Vibrational levels v = 0 to 4 of ²³Na³⁴S

The ²Π state of ²³Na³⁴S, not rotating and with electron spin ignored, is modelled in cm⁻¹ on the whole line by

H = −1.771 d²/dx² + V, V = 15100y² − 100y³ + 2000y⁴ + 1900y⁵ + 800y⁶, y = 1 − e⁻ˣ < 1.

Here x = 1.2(r − 2.487) for a bond length r in Å, and the reduced mass 13.71 u gives the kinetic coefficient K = 1.771. V was fitted to CCSD(T)/def2-TZVPP energies from 2.19 to 2.99 Å (rms error 0.6 cm⁻¹ about its unrounded minimum) and made to keep a single well outside that range; the rounded numbers define H.

Enclose the eigenvalues E₀ < … < E₄. Could a single Morse curve have these 5 levels? All claims are about this model, not about experiment.

Bounds, including derived ones and any figure marked "at least", are rounded outwards (lower ones down, upper ones up). Unless stated otherwise, widths and differences come from the printed numbers.

A lower bound on E₄ from a trial function needs one on E₅ first. The Morse curve M = 15300y² − 6 lies under V, since V − M ≈ 6 − 200y² − 100y³ + 2000y⁴ + 1900y⁵ + 800y⁶ is never negative for y ≤ 1 (Sturm's theorem). Its levels, 329.2191(v + ½) − 1.771(v + ½)² − 6, are lower bounds by the min–max principle: E₀ ≥ 158.1, E₁ ≥ 483.8, E₂ ≥ 805.9, E₃ ≥ 1124.5, E₄ ≥ 1439.6 and E₅ ≥ 1751.1.

As trial functions take φ_v = exp(−(92.4 − v)x − 92.9e⁻ˣ) L_v^(184.8 − 2v)(185.8e⁻ˣ), with L a Laguerre polynomial. They are the eigenfunctions of a Morse curve close to 15284y², and their mean energies ε and variances σ² are rational. Kato's inequalities, ε − σ²/(β − ε) ≤ E_v ≤ ε + σ²/(ε − α) for E_(v−1) ≤ α < ε < β ≤ E_(v+1), pass each level's best bound so far to its neighbour. Going down, the first step is 1443.33271 − 10.180/(1751.1 − 1443.33271) for E₄. Going up from E₀ ≤ 163.2611, the first step is 487.46673 + 1.459/324.20563 for E₁.

v | ε | σ² | lower | upper
0 | 163.26107 | 0.9109 | 163.2582 | 163.2611
1 | 487.46673 | 1.459 | 487.4621 | 487.4713
2 | 808.85404 | 2.419 | 808.8464 | 808.8616
3 | 1127.46316 | 3.9501 | 1127.4506 | 1127.4756
4 | 1443.33271 | 10.180 | 1443.2996 | 1443.3650

Lehmann's method uses all functions at once: if (H − λ)(H − 1751.1) is negative on a j-dimensional space, at least j levels lie between λ and 1751.1, and as at most 5 lie below that, E_(5−j) > λ. Take exp(−(88.4 + k)x − 92.9e⁻ˣ) for k = 0, …, N − 1, which span φ₀ to φ₄ at N = 5. With Ritz values from above, the widths, in parts per million of the fundamental (324.2 cm⁻¹), are as follows. The first row is the table above, and the others are taken before rounding. Only the first row's time includes optimizing the exponents.

functions | E₀ | E₁ | E₂ | E₃ | E₄ | time
one each | 8.9 | 28 | 47 | 77 | 200 | 500 ms
N = 5 | 0.031 | 0.63 | 4.4 | 15 | 96 | 5 ms
N = 9 | <0.001 | <0.001 | <0.001 | 0.0020 | 9.2 | 9 ms
N = 13 | <0.001 | <0.001 | <0.001 | <0.001 | <0.001 | 10 ms

Combining the same 5 functions divides the width by 290 for E₀, and by 2.1 for E₄. To these digits no ε falls below its level, though only that of φ₀ is an upper bound in general. The best of these enclosures for ²³Na³⁴S, rounded outwards, are:

v | E_v | E_v − 2E_(v−1) + E_(v−2)
0 | [163.25969, 163.25970] | –
1 | [487.46481, 487.46482] | –
2 | [808.85391, 808.85392] | [−2.81604, −2.81600]
3 | [1127.46162, 1127.46163] | [−2.78141, −2.78137]
4 | [1443.31956, 1443.31957] | [−2.74979, −2.74975]

A Morse spectrum has equal second differences, so these levels are not one. Extrapolating it from the lowest three gives 6E₂ − 8E₁ + 3E₀ for v = 4. That lies in [1443.18397, 1443.18414], and is too low by at least 0.13 cm⁻¹.

Gaps and ratios use the printed bounds unless stated. Intermediate decimals and uncertified values are each rounded from full precision.